Forces and potentials from energy bounds for ¹Σ⁺ and ³Σ⁺ in LiHeH₂⁵⁺ (line with spacings R, 2R and R, R = 1.25 bohr)

Two electrons move in the continuum around fixed nuclei: H(1), Li, He and H(2) lie on a line in that order, with spacings R, 2R and R, where R = 1.25. In atomic units Ĥ = h₁ + h₂ + 1/r₁₂, with h = −∇²/2 − 1/r_H(1) − 3/r_Li − 2/r_He − 1/r_H(2). Energies omit the nuclear repulsion, 2/1.25 + 3/1.25 + 6/2.5 + 2/3.75 + 3/3.75 + 1/5 ≈ 7.933. The point group is C∞v, of whose rotations about the z axis only multiples of 45° are used to sort the states. In each of the sectors ¹Σ⁺ (totally symmetric) and ³Σ⁺, the levels are E₀ ≤ E₁ ≤ …, with each multiplet counted once. What does an enclosure of E₀ prove about the exact state?

Bounds are rounded outwards (lower ones and ρ down, upper ones up), and the factor 2λ + 2c − s is rounded up. Relative widths come from the printed numbers.

Certified lower bounds on the levels of h include −6.375 (1σ), −4.271 (2σ), −3.126 (3σ) and −2.784 (4σ). Their sums bound the levels of Ĥ, as the repulsion is positive. Bazley's projection, 1/r₁₂ ≥ (Q r₁₂ Q)⁻¹ with Q spanned by the pairs of 35 orbitals, restores part of it:

sector | some low configurations without repulsion | Bazley's E₀ ≥ | Bazley's E₁ ≥
¹Σ⁺ | (1σ)² −12.750, 1σ 2σ −10.646, 1σ 3σ −9.501 | −11.174 | −10.245
³Σ⁺ | 1σ 2σ −10.646, 1σ 3σ −9.501, 1σ 4σ −9.159 | −10.250 | −8.807

A normalized ψ of K correlated Gaussians has λ = ⟨Ĥ⟩ and r = (Ĥ − λ)ψ. Even with half its kinetic energy, h is certified to stay above −13. So with T the electrons' kinetic energy and any s > 0, Ĥ + c ≥ (T + s)/2 for c = 26 + s/2. Given ρ ≤ E₁ and μ ≥ ⟨r|(Ĥ + c)⁻¹|r⟩, the weighted Temple inequality bounds λ − E₀ by ε = μ(ρ + c)/(ρ − λ). Where Bazley's bound on E₀ is closer, ε is the distance to that. The part χ of ψ orthogonal to the exact state lies above ρ and has ⟨χ|Ĥ − E₀|χ⟩ ≤ ε, so ‖χ‖² ≤ b = ε/(ρ − λ) and ⟨χ|T|χ⟩ ≤ τ = 2ε + (2λ + 2c − s)b. By hydrogen's inequality ⟨χ|1/r|χ⟩ ≤ ‖χ‖‖∇χ‖, its 1/r₁₂ is at most √(bτ), and its Σ1/r over both electrons twice that. For an operator A ≥ 0, √⟨A⟩ obeys the triangle inequality, so the exact mean lies between the two values (√⟨ψ|A|ψ⟩ ± √⟨χ|A|χ⟩)², once the larger is divided by 1 − b. Each step is rounded outwards, with μ covering the rounding of λ, and each ± has one more unit in its last digit for the rounding of the root before it.

¹Σ⁺ has ρ = −10.245, s = 5 and c = 28.5. Some smaller bases give:

K | λ | μ | ε | b | τ | √(T in ψ) ± √τ | exact T
32 | −11.0238 | 0.00150 | 0.0352 | 0.0452 | 1.43 | 2.70 ± 1.21 | [2, 17]
64 | −11.02437 | 0.000166 | 0.00389 | 0.00500 | 0.158 | 2.698 ± 0.399 | [5.2, 9.7]
128 | −11.024437 | 1.38×10⁻⁵ | 0.000324 | 0.000416 | 0.0132 | 2.698 ± 0.116 | [6.6, 8.0]

At K = 256 (65 s), λ = −11.0244418 and μ = 1.51×10⁻⁶. Rounding up, ε = 0.0000354, b = 0.0000354/0.7794418 = 4.55×10⁻⁵, τ = 2·0.0000354 + 29.96·4.55×10⁻⁵ = 0.00144 and √(bτ) = 0.000256.

A | mean in ψ | its root ± √(bound in χ) | exact mean | relative width
T | 7.27677 | 2.6975 ± 0.0381 | [7.07, 7.49] | 5.8%
1/r₁₂ | 1.56119 | 1.2495 ± 0.0161 | [1.521, 1.602] | 5.2%
Σ1/r_H(1) | 1.64079 | 1.2809 ± 0.0228 | [1.58, 1.70] | 7.3%
Σ1/r_Li | 5.36034 | 2.3152 ± 0.0228 | [5.25, 5.47] | 4.1%
Σ1/r_He | 0.80359 | 0.8964 ± 0.0228 | [0.763, 0.845] | 10%
Σ1/r_H(2) | 0.53342 | 0.7304 ± 0.0228 | [0.500, 0.568] | 13%

³Σ⁺ has ρ = −8.807, s = 5 and c = 28.5. Some smaller bases give:

K | λ | μ | ε | b | τ | √(T in ψ) ± √τ | exact T
32 | −10.2408 | 0.00309 | 0.0092 | 0.00642 | 0.221 | 2.561 ± 0.472 | [4.3, 9.3]
64 | −10.24203 | 0.000351 | 0.00482 | 0.00336 | 0.116 | 2.561 ± 0.342 | [4.9, 8.5]
128 | −10.242165 | 3.51×10⁻⁵ | 0.000482 | 0.000336 | 0.0116 | 2.561 ± 0.109 | [6.0, 7.2]

At K = 256 (60 s), λ = −10.2421777 and μ = 3.85×10⁻⁶. Rounding up, ε = 0.0000529, b = 0.0000529/1.4351777 = 3.69×10⁻⁵, τ = 2·0.0000529 + 31.52·3.69×10⁻⁵ = 0.00127 and √(bτ) = 0.000217.

A | mean in ψ | its root ± √(bound in χ) | exact mean | relative width
T | 6.55797 | 2.5609 ± 0.0358 | [6.37, 6.75] | 5.8%
1/r₁₂ | 0.39194 | 0.6261 ± 0.0149 | [0.373, 0.411] | 9.7%
Σ1/r_H(1) | 1.08637 | 1.0423 ± 0.0210 | [1.043, 1.131] | 8.1%
Σ1/r_Li | 3.39149 | 1.8416 ± 0.0210 | [3.31, 3.47] | 4.7%
Σ1/r_He | 2.40935 | 1.5522 ± 0.0210 | [2.34, 2.48] | 5.8%
Σ1/r_H(2) | 1.11253 | 1.0548 ± 0.0210 | [1.068, 1.158] | 8.1%

The total energy E is E₀ ∈ [λ − ε, λ] plus the centres' own [7.9333, 7.9334]. The virial theorem gives the force on a uniform stretch, −R dE/dR = E + ⟨T⟩:

state | E | E + ⟨T⟩ | dE/dR | the frame tends to
¹Σ⁺ | [−3.0912, −3.0910] | [3.9788, 4.3990] | [−3.52, −3.18] | expand
³Σ⁺ | [−2.3090, −2.3087] | [4.0610, 4.4413] | [−3.56, −3.24] | expand

The exact means are ordered as follows.
T: ³Σ⁺ < ¹Σ⁺
1/r₁₂: ³Σ⁺ < ¹Σ⁺
Σ1/r_H(1): ³Σ⁺ < ¹Σ⁺
Σ1/r_Li: ³Σ⁺ < ¹Σ⁺
Σ1/r_He: ¹Σ⁺ < ³Σ⁺
Σ1/r_H(2): ¹Σ⁺ < ³Σ⁺